A correlation in the three-state Potts ferromagnet in a field on the square lattice

The infinite square lattice has a site at each integer (x,y). Bonds join sites that differ by (1,0) or (0,1). Each site has a colour a, b or c. δᵢⱼ is 1 for equal colours, uᵢ is 1 for colour a, and both are otherwise 0. The Boltzmann weight has a factor (3/2)^δᵢⱼ for each bond and (3/2)^uᵢ for each site. Bound ⟨δᵢⱼ⟩ on sites (0,0) and (0,1), averaged over the lattice's symmetries, in any periodic Gibbs state.

Bounds are rounded outwards (lower ones down, upper ones up), and the gaps between them come from the printed numbers.

Averaging over lattice symmetries and exchanging b and c keeps a state Gibbs. In a Gibbs state any finite set of free sites has Boltzmann probabilities given its boundary (the Dobrushin–Lanford–Ruelle equations), but the boundary's distribution is unknown. So any quantity's average lies between its least and greatest conditional mean, and terms that average to zero by symmetry may be added to it first. The tables give these conditional means, with one boundary state for each distinct row of means, and in each ⟨X⟩ is the wanted average.

Let site 0 = (0,0) be free, with the boundary 1 = (1,0), 2 = (−1,0), 3 = (0,1), 4 = (0,−1). Take X = (δ₀₁ + δ₀₂ + δ₀₃ + δ₀₄)/4, Y = u₀ and V = (u₁ + u₂ + u₃ + u₄)/4. By symmetry ⟨Y⟩ = ⟨V⟩.
boundary | odds a:b:c | X | Y | V | X + (3/2)(Y − V) | X + (2/7)(Y − V)
aaaa | 243:32:32 | 243/307 | 243/307 | 1 | 0.479 | 1573/2149
aaab | 81:24:16 | 267/484 | 81/121 | 3/4 | 0.431 | 0.529
aabb | 27:18:8 | 45/106 | 27/53 | 1/2 | 0.439 | 0.427
aabc | 9:4:4 | 13/34 | 9/17 | 1/2 | 29/68 | 0.391
abbb | 18:27:8 | 99/212 | 18/53 | 1/4 | 0.601 | 0.493
abbc | 3:3:2 | 11/32 | 3/8 | 1/4 | 0.531 | 0.379
bbbb | 24:81:16 | 81/121 | 24/121 | 0 | 0.967 | 0.726
bbbc | 4:9:4 | 31/68 | 4/17 | 0 | 0.809 | 0.523
bbcc | 2:3:3 | 3/8 | 1/4 | 0 | 0.750 | 0.446
X + (3/2)(Y − V) is least at aabc, so ⟨X⟩ ≥ 29/68. X + (2/7)(Y − V) is greatest at aaaa, so ⟨X⟩ ≤ 1573/2149.

Let sites 0 = (0,0) and 1 = (0,1) be free, with the boundary 2 = (1,0), 3 = (−1,0), 4 = (0,−1), 5 = (1,1), 6 = (−1,1), 7 = (0,2). Take X = δ₀₁, Y = (u₀ + u₁)/2 and V = (u₂ + u₃ + u₄ + u₅ + u₆ + u₇)/6. By symmetry ⟨Y⟩ = ⟨V⟩.
boundary | X | Y | V | X + (Y − V) | X + (3/11)(Y − V)
aaaaaa | 0.6507 | 0.7625 | 1 | 0.413 | 0.586
aaaaab | 0.57285 | 0.68893 | 5/6 | 0.428 | 0.533
aaaabb | 0.476 | 0.597 | 2/3 | 0.406 | 0.457
aaaabc | 0.488 | 0.608 | 2/3 | 0.429 | 0.472
aaabbb | 2298/6077 | 6135/12154 | 1/2 | 2327/6077 | 0.379
aaabbc | 121/304 | 0.5236 | 1/2 | 0.422 | 0.404
aabaab | 0.5249 | 363/595 | 2/3 | 0.468 | 0.509
aabaac | 0.518 | 0.612 | 2/3 | 0.463 | 0.503
aababb | 383/817 | 420/817 | 1/2 | 0.483 | 0.473
aababc | 363/779 | 411/779 | 1/2 | 0.494 | 0.474
aabacc | 99/221 | 0.518 | 1/2 | 0.466 | 0.453
aabbbb | 356/855 | 0.4205 | 1/3 | 0.504 | 0.440
aabbbc | 159/382 | 337/764 | 1/3 | 0.524 | 0.446
aabbcc | 153/380 | 337/760 | 1/3 | 0.513 | 0.433
aabccc | 0.3775 | 0.4268 | 1/3 | 0.471 | 0.403
abbabb | 89/191 | 159/382 | 1/3 | 0.549 | 0.489
abbabc | 159/361 | 156/361 | 1/3 | 0.539 | 0.467
abbacc | 0.4095 | 0.4255 | 1/3 | 0.502 | 0.435
abbbbb | 383/817 | 265/817 | 1/6 | 0.626 | 0.512
abbbbc | 159/361 | 125/361 | 1/6 | 0.620 | 0.489
abbbcc | 36/89 | 125/356 | 1/6 | 0.589 | 0.455
abbccc | 216/589 | 0.337 | 1/6 | 0.537 | 0.413
abcabc | 51/115 | 51/115 | 1/3 | 0.554 | 0.474
abcbbb | 159/382 | 261/764 | 1/6 | 0.591 | 0.464
abcbbc | 8/19 | 41/114 | 1/6 | 0.614 | 0.474
bbbbbb | 0.52493 | 0.23754 | 0 | 0.762 | 0.58971
bbbbbc | 363/779 | 202/779 | 0 | 0.725 | 0.537
bbbbcc | 153/380 | 101/380 | 0 | 0.668 | 0.475
bbbccc | 0.3460 | 0.2547 | 0 | 0.601 | 0.415
bbcbbc | 51/115 | 32/115 | 0 | 0.722 | 0.519
bbcbcc | 8/19 | 16/57 | 0 | 0.702 | 0.498
X + (Y − V) is least at aaabbb, so ⟨X⟩ ≥ 2327/6077. X + (3/11)(Y − V) is greatest at bbbbbb, so ⟨X⟩ ≤ 0.5898.

Using every such identity gives a linear program for the boundary states' probabilities. Each row below adds one set of free sites, which replaces any that it contains. Gaps are relative to |⟨δᵢⱼ⟩ − 1/3|, the distance from random states, which is 0.155 at the last row's midpoint.
region added | unknowns | ⟨δᵢⱼ⟩ ≥ | ⟨δᵢⱼ⟩ ≤ | gap | time
each single site | 13 | 0.427 | 0.729 | 195% | <0.01 s
(0,0), (0,1) | 116 | 0.463 | 0.531 | 44% | 0.03 s
(0,0), (1,0), (0,1) | 574 | 0.475 | 0.500 | 16% | 0.8 s
(0,0), (0,1), (0,2) | 1,482 | 0.477 | 0.499 | 14% | 9 s
(0,0), (1,0), (0,1), (1,1) | 1,371 | 0.477 | 0.499 | 14% | 5 s

In row 2, the range is [0.346, 0.651] from one region and its own symmetries alone, [0.383, 0.588] with identities between single sites and [0.460, 0.531] with those between pairs. With the weight (3/2)^(δᵢⱼ) changed to w^(δᵢⱼ), row 2 gives [0.380, 0.388] at w = 8/7, [0.402, 0.425] at w = 5/4, [0.684, 0.758] at w = 2 and [0.580, 0.957] at w = 3.